Choosing moments to bound the energy of the cation of pyridazine in the Pariser–Parr–Pople model

The neutral parent is C₄H₄N₂, with the SMILES c1ccnnc1. Its six heavy atoms, numbered in that order, have one π orbital each, and the six bonds are 1–2–3–4–5–6 and 1–6. The Hamiltonian is H = −t Σ hᵢⱼ + Σ εᵢnᵢ + U Σ nᵢ↑nᵢ↓ + Σ Vᵢⱼ(nᵢ − 1)(nⱼ − 1), where hᵢⱼ = Σσ (c†ᵢσ cⱼσ + h.c.) hops along a bond. Here t = 2.4 eV and U = 8 eV. The site energy εᵢ is −2 eV on nitrogens 4 and 5, and 0 elsewhere. The geometry is idealized as flat, with bonds of 1.4 Å and regular rings. The last sum has each pair of atoms once. At r Å apart, Vᵢⱼ is the screened form U/(2√(1 + 0.6117r²)) rounded to 0.01 eV, which at the shortest distances gives 2.70 eV at 1.40 Å, 1.87 eV at 2.42 Å and 1.66 eV at 2.80 Å.

E₀ is the lowest energy of this finite lattice model with five π electrons. Which of 11 families of constraints raise a lower bound on it most?

Bounds are rounded outwards (lower ones down, upper ones up). Unless stated otherwise, gaps and percentages come from the printed numbers.

The Hückel levels are −5.8019, −3.1448, −2.8611, 1.2894, 2.1467 and 4.3717 eV, so five free electrons leave an open shell, with one in the orbital at −2.8611 eV, at a total of −20.75 eV. With the interaction, the best determinant found gives E₀ ≤ −15.390 eV, and a Lanczos vector of spin 1/2 over 300 determinants gives E₀ ≤ −16.342 eV. Their difference, 0.952 eV, serves as the correlation energy.

A ground state chosen with total Sᶻ = ½ makes the matrix ⟨A†B⟩ positive semidefinite for A, B in any list of operators, and has ⟨A†(Σnᵢ − 5)⟩ = ⟨A†(Sᶻ − ½)⟩ = 0, so the least ⟨H⟩ under these conditions is a lower bound. The first list has 1, cᵢσ, nᵢ, nᵢ↑nᵢ↓, cᵢ↑cᵢ↓, the spins Sᵢ and their adjoints. Operators that lead to an impossible sector are set to annihilate the state. Averaging over the symmetry (1↔2, 3↔6, 4↔5) leaves 117 unknown moments, and the bound is −21.004 eV. No state has the optimal moments found. They make atom 4 empty, single and double with probabilities p₀ = 0.019, p₁ = 0.981 and p₂ = 0.000, for which Cauchy–Schwarz limits √(⟨h₃₄⟩² + ⟨h₄₅⟩²) to √(8p₁)(√p₀ + √p₂) = 0.39, yet they have √(0.963² + 1.526²) = 1.80.

At atom 1 the equations of motion are
  [c₁↑, H] = −2.4c₂↑ − 2.4c₆↑ + 8n₁↓c₁↑ + φc₁↑,
  [n₁↓c₁↑, H] = 8n₁↓c₁↑ + φn₁↓c₁↑ − 2.4(n₁↓c₂↑ − S⁻₁c₂↓ + c†₂↓c₁↑c₁↓) − 2.4(n₁↓c₆↑ − S⁻₁c₆↓ + c†₆↓c₁↑c₁↓),
where φ = 2.7(n₂ − 1) + 2.7(n₆ − 1) + 1.87(n₃ − 1) + 1.87(n₅ − 1) + … is the potential of the other atoms.
They suggest some of these 11 candidates, each taken together with adjoints, spin-rotated images and i ↔ j:
- Hubbard operators: nᵢ↓cᵢ↑ on the 6 atoms
- bond hops: c†ᵢσ cⱼσ′ on the 6 bonds
- bond pairs: cᵢσ cⱼσ′ on the 6 bonds
- spin-dressed electrons: Sᶻᵢcⱼ↑ + S⁻ᵢcⱼ↓ on the 6 bonds
- charge-dressed electrons: nᵢcⱼ↑ on the 6 bonds
- pair-dressed holes: c†ⱼ↓cᵢ↑cᵢ↓ on the 6 bonds
- spin twists: Sᵢ×Sⱼ on the 6 bonds
- spin-dressed Hubbard operators: Sᶻᵢ(nⱼ↓ − ½)cⱼ↑ + S⁻ᵢ(nⱼ↑ − ½)cⱼ↓ on the 6 bonds
- distant charge dressings: nᵢcₖ↑ on the 6 pairs i, k two bonds apart
- three-site operators: the spin-½ parts of c†cc, one factor per atom, on the 6 connected triples
- three-site density matrices: ρ ⪰ 0 on the 6 connected triples

Each round tries every candidate left. The table gives the share of the remaining gap that it closes, and the best is kept. A row ends when its family is kept. We stop after six rounds. Figures for sets whose bounds aren't printed use unrounded values.

candidate | round 1 | round 2 | round 3 | round 4 | round 5 | round 6
Hubbard operators | 64% | 9% | 22% | 28%
bond hops | 78%
bond pairs | 38% | 15% | 6% | 1% | 0.2% | 2%
spin-dressed electrons | 0.1% | 24% | 31%
charge-dressed electrons | 31% | 2% | 8% | 5% | 18% | 41%
pair-dressed holes | 34% | 10% | 13% | 20% | 18% | 20%
spin twists | 0% | 1% | 16% | 10% | 5% | 3%
spin-dressed Hubbard operators | <0.1% | 0% | 9% | 17% | 15% | 10%
distant charge dressings | 2% | <0.1% | 0.2% | 4% | 10% | 20%
three-site operators | 0% | 9% | 8% | 27% | 33%
three-site density matrices | 73% | 29%

round | added | moments | largest block | seconds for the kept set | E₀ ≥ | gap/correlation energy
1 | bond hops | 313 | 21 | 0.1 | −17.386 | 110%
2 | three-site density matrices | 762 | 21 | 0.5 | −17.081 | 78%
3 | spin-dressed electrons | 826 | 21 | 0.6 | −16.850 | 53%
4 | Hubbard operators | 860 | 21 | 1 | −16.707 | 38%
5 | three-site operators | 1656 | 30 | 5.0 | −16.588 | 26%
6 | charge-dressed electrons | 1988 | 36 | 6.1 | −16.488 | 15%

The spin-dressed electrons work together with the bond hops: they raise the bound by 0.002 eV in round 1, but by 0.246 eV in round 2. Once the bond hops are in, the gain from three-site density matrices falls from 3.414 eV to 0.305 eV. Leaving one family out of the final set multiplies its gap by 1.03 (bond hops), 1.20 (three-site density matrices), 2.1 (spin-dressed electrons), 1.97 (Hubbard operators), 2.1 (three-site operators) and 1.68 (charge-dressed electrons).

Here are some uncertified moments of the optima found, beside the symmetry-averaged trial state's. Some spin correlations are left out.

moment | round 1 | round 2 | round 6 | trial state
⟨n₁⟩ | 0.793 | 0.791 | 0.813 | 0.848
⟨n₃⟩ | 0.755 | 0.746 | 0.717 | 0.672
⟨n₄⟩ | 0.953 | 0.963 | 0.971 | 0.980
⟨n₁↑n₁↓⟩ | 0.063 | 0.073 | 0.095 | 0.116
⟨n₃↑n₃↓⟩ | 0.053 | 0.054 | 0.056 | 0.044
⟨n₄↑n₄↓⟩ | 0.110 | 0.129 | 0.147 | 0.162
⟨h₁₂⟩ | 1.117 | 1.128 | 1.218 | 1.375
⟨h₁₆⟩ | 1.067 | 1.044 | 1.013 | 0.986
⟨h₃₄⟩ | 1.090 | 1.072 | 0.990 | 0.881
⟨h₄₅⟩ | 1.181 | 1.234 | 1.296 | 1.461
⟨S₁·S₂⟩ | – | −0.204 | −0.220 | −0.281
⟨S₁·S₆⟩ | – | −0.166 | −0.137 | −0.122
⟨S₃·S₄⟩ | – | −0.206 | −0.148 | −0.093
⟨S₄·S₅⟩ | – | −0.295 | −0.286 | −0.340

With the multipliers checked in interval arithmetic, the families kept give −16.488 ≤ E₀ ≤ −16.342 eV.